Second-order perturbation theory made rigorous: a lower bound on the ³P° energy of Al¹¹⁺

In Al¹¹⁺, N = 2 electrons move around a fixed nucleus of charge Z = 13. In atomic units their nonrelativistic Hamiltonian is H = h₁ + h₂ + 1/r₁₂, with h = −½∇² − Z/r. We bound E, the lowest energy with total spin S = 1, orbital angular momentum L = 1 and odd parity, in the continuum and not just in a basis set. H conserves those and the z components of S and L, so we fix them all. States and levels of H always mean those of this sector. Working is shown rounded, but the final bounds have been verified in interval arithmetic from the exact integrals. Bounds on E are rounded outwards, and the windows between them come from the printed numbers. Some other working uses unrounded values, so its last digits may not match, and a number printed as zero may only be small.

Shells and pairs
The levels of h are −Z²/2n², which is −84.5 for the K shell (1s) and −21.125 for the L shell (2s and 2p). Call everything orthogonal to them external, or X. There h ≥ −Z²/18 = −9.389. All the spins are parallel, so the K shell holds at most one electron. The lowest occupation of the shells is KL, with a one-electron energy of −(5/8)Z² = −105.625. Its only ³P° term comes from the configuration 1s 2p. Call it Φ. Here are the hydrogenic pair states ψ, with the mean number of pairs that Φ has in each. The last column is the squared norm of the part of ψ/r₁₂ in which both electrons are external.
pair | number | ⟨r₁₂⟩ | ⟨1/r₁₂⟩ | both external
1s2p ³P° | 1 | 0.4140 | 2.934 | 0.741

The upper bound
Summed over the pairs, the repulsion is 2.934, so the hydrogenic state has the energy −102.691. With Z − q in place of Z in its orbitals, it has −(5/8)(Z² − q²) + 0.2257(Z − q). That is least at q = 0.181, and gives E ≤ −102.710. Hydrogenic orbitals with the separate charges 13 for 1s and 12.3 for 2p give E ≤ −102.756.

Floors under the other states
Bazley's inequality says that 1/r₁₂ ≥ Π(Π r₁₂ Π)⁻¹Π for any projector Π on pair states. Take Π to project on the KL pair states. The resulting Hamiltonian conserves the occupation of the shells. A pair within Π keeps a repulsion of 1/⟨r₁₂⟩. All other pairs keep nothing.

Each other occupation that occurs in the sector has a floor under its energy.
occupation | floor
KX | −93.889
L² | −42.250
LX | −30.514
X² | −18.778
Φ itself keeps a repulsion of 2.416, for an energy of −103.209. So far, then, E ≥ −103.210.

Treating Φ exactly
We needn't give up any repulsion in Φ. Let μ = ⟨Φ|H|Φ⟩ = −102.691, and let R = (H − μ)Φ be the residual. Divide the states orthogonal to Φ into parts, such that H is at least the operator that equals μ + g_c on part c, and let w_c be the squared norm of R in that part. For a state aΦ + Σ χ_c, completing the square in each χ_c gives
⟨H − μ + x⟩ ≥ x|a|² + Σ [2 Re(a⟨χ_c|R⟩) + (x + g_c)|χ_c|²] ≥ [x − Σ w_c/(x + g_c)]|a|².
So E ≥ μ − x whenever every x + g_c is positive and x ≥ Σ w_c/(x + g_c). This is the Feshbach–Schur, or Löwdin, bound. Each gap g_c is a floor less μ.

Since Φ is an eigenstate of Σ h_i, R is just the part of (Σ 1/r_ij)Φ that is orthogonal to Φ. Its weight in KX can be estimated from the spherical mean Y(r) of the potential that an outer electron feels from the other. The external part of Y times its orbital has a squared norm of ⟨Y²⟩ less the part within K and L, which is 12.30 − 9.963 = 2.34 for 2p. That adds up to 2.34 over the outer electrons, and with exchange and the other moves it is 1.29. Its whole squared norm is the variance σ² = 2.36, and the lowest gap is g = 8.802. Temple's inequality would give x = σ²/g = 0.268. Our inequality with a single part needs x(x + 8.802) = 2.36, or x = 0.260. But not all of R lies at the lowest floor. With one part for each occupation, x = 0.158:
part | weight w | gap g | w/(x + g)
KX | 1.29 | 8.802 | 0.144
L² | 0.0778 | 60.44 | 0.001
LX | 0.250 | 72.18 | 0.003
X² | 0.741 | 83.91 | 0.009

Step 1
We can divide a part further by the hydrogenic shell n of its external electrons, counting the continuum as n = ∞. Beyond shell n, each has h ≥ −Z²/2(n + 1)². At each step we try separating the next shell wherever we can, as far as n = 4 for one external electron and n = 3 for two.

The Hamiltonian H′ behind the floors discards D = H − H′ ≥ 0, whose mean in Φ is Δ = 2.934 − 2.416 = 0.519. With P = |Φ⟩⟨Φ|, our bound amounts to dropping (1 − P)D(1 − P). If we drop (1 − τP)D(1 − τP) instead, R is multiplied by τ, and Φ loses (1 − τ)²Δ. Writing s = Σ w_c/(x + g_c), the condition becomes x ≥ (1 − τ)²Δ + τ²s, which at the best τ is x ≥ sΔ/(s + Δ).

try | x falls by
separate n = 3 in KX | 0.031
separate n = 3 in LX | 0.000
separate n = 3 in X² | 0.001
use the discarded repulsion | 0.036
So we use the discarded repulsion. Then x = 0.121, with s = 0.158.

Step 2
try | x falls by
separate n = 3 in KX | 0.019
separate n = 3 in LX | 0.000
separate n = 3 in X² | 0.000
So we separate n = 3 in KX. Then x = 0.102, with:
part | weight w | gap g | w/(x + g)
KX with n = 3 for X | 0.400 | 8.802 | 0.045
KX with n ≥ 4 for X | 0.892 | 12.91 | 0.069

Step 3
The floors don't need any repulsion in Φ. So where Π would put a pair's electron back in the L shell to make KL, we can instead project on pairs with that electron in shell n = 3. The largest eigenvalue of r₁₂ is under 13.62/Z with a K partner, so that shell's floor in KX rises by 13(1/13.62) = 0.954. But Φ then keeps no repulsion, so Δ grows to 2.934.

try | x falls by
separate n = 4 in KX | 0.005
separate n = 3 in LX | 0.000
separate n = 3 in X² | 0.000
let the n = 3 electron of KX feel the repulsion | −0.016
So we separate n = 4 in KX. Then x = 0.097, with:
part | weight w | gap g | w/(x + g)
KX with n = 4 for X | 0.119 | 12.91 | 0.009
KX with n ≥ 5 for X | 0.773 | 14.81 | 0.052

Step 4
try | x falls by
separate n = 3 in LX | 0.000
separate n = 3 in X² | 0.000
let the n = 3 electron of KX feel the repulsion | −0.014
We keep a try only if it lowers x by at least 0.002, before rounding. Here none does, so we stop.

The proof
Take x = 0.098. The lowest gap of any state is 8.802, so every x + g_c is positive, and Σ w_c/(x + g_c) = 0.39983/8.8996 + 0.11858/13.007 + 0.77329/14.909 + 0.077787/60.539 + 0.25005/72.275 + 0.74055/84.011 = 0.1195. With Δ = 0.5187, that makes sΔ/(s + Δ) = 0.0971 ≤ x. So E ≥ μ − 0.098, with μ ≥ −102.691.

Result
−102.789 ≤ E ≤ −102.756. The window of 0.033 is 1.1% of the hydrogenic state's repulsion, where Bazley's inequality alone left 0.454. For comparison, we try the hydrogenic states of two other terms, each at its best q. Only 1s 2s ³S comes out below our window. It has a repulsion of 0.1879Z, so with q = 0.150 its energy is at most −103.196. That proves that the lowest ³P° state lies at least 0.407 above the lowest ³S state.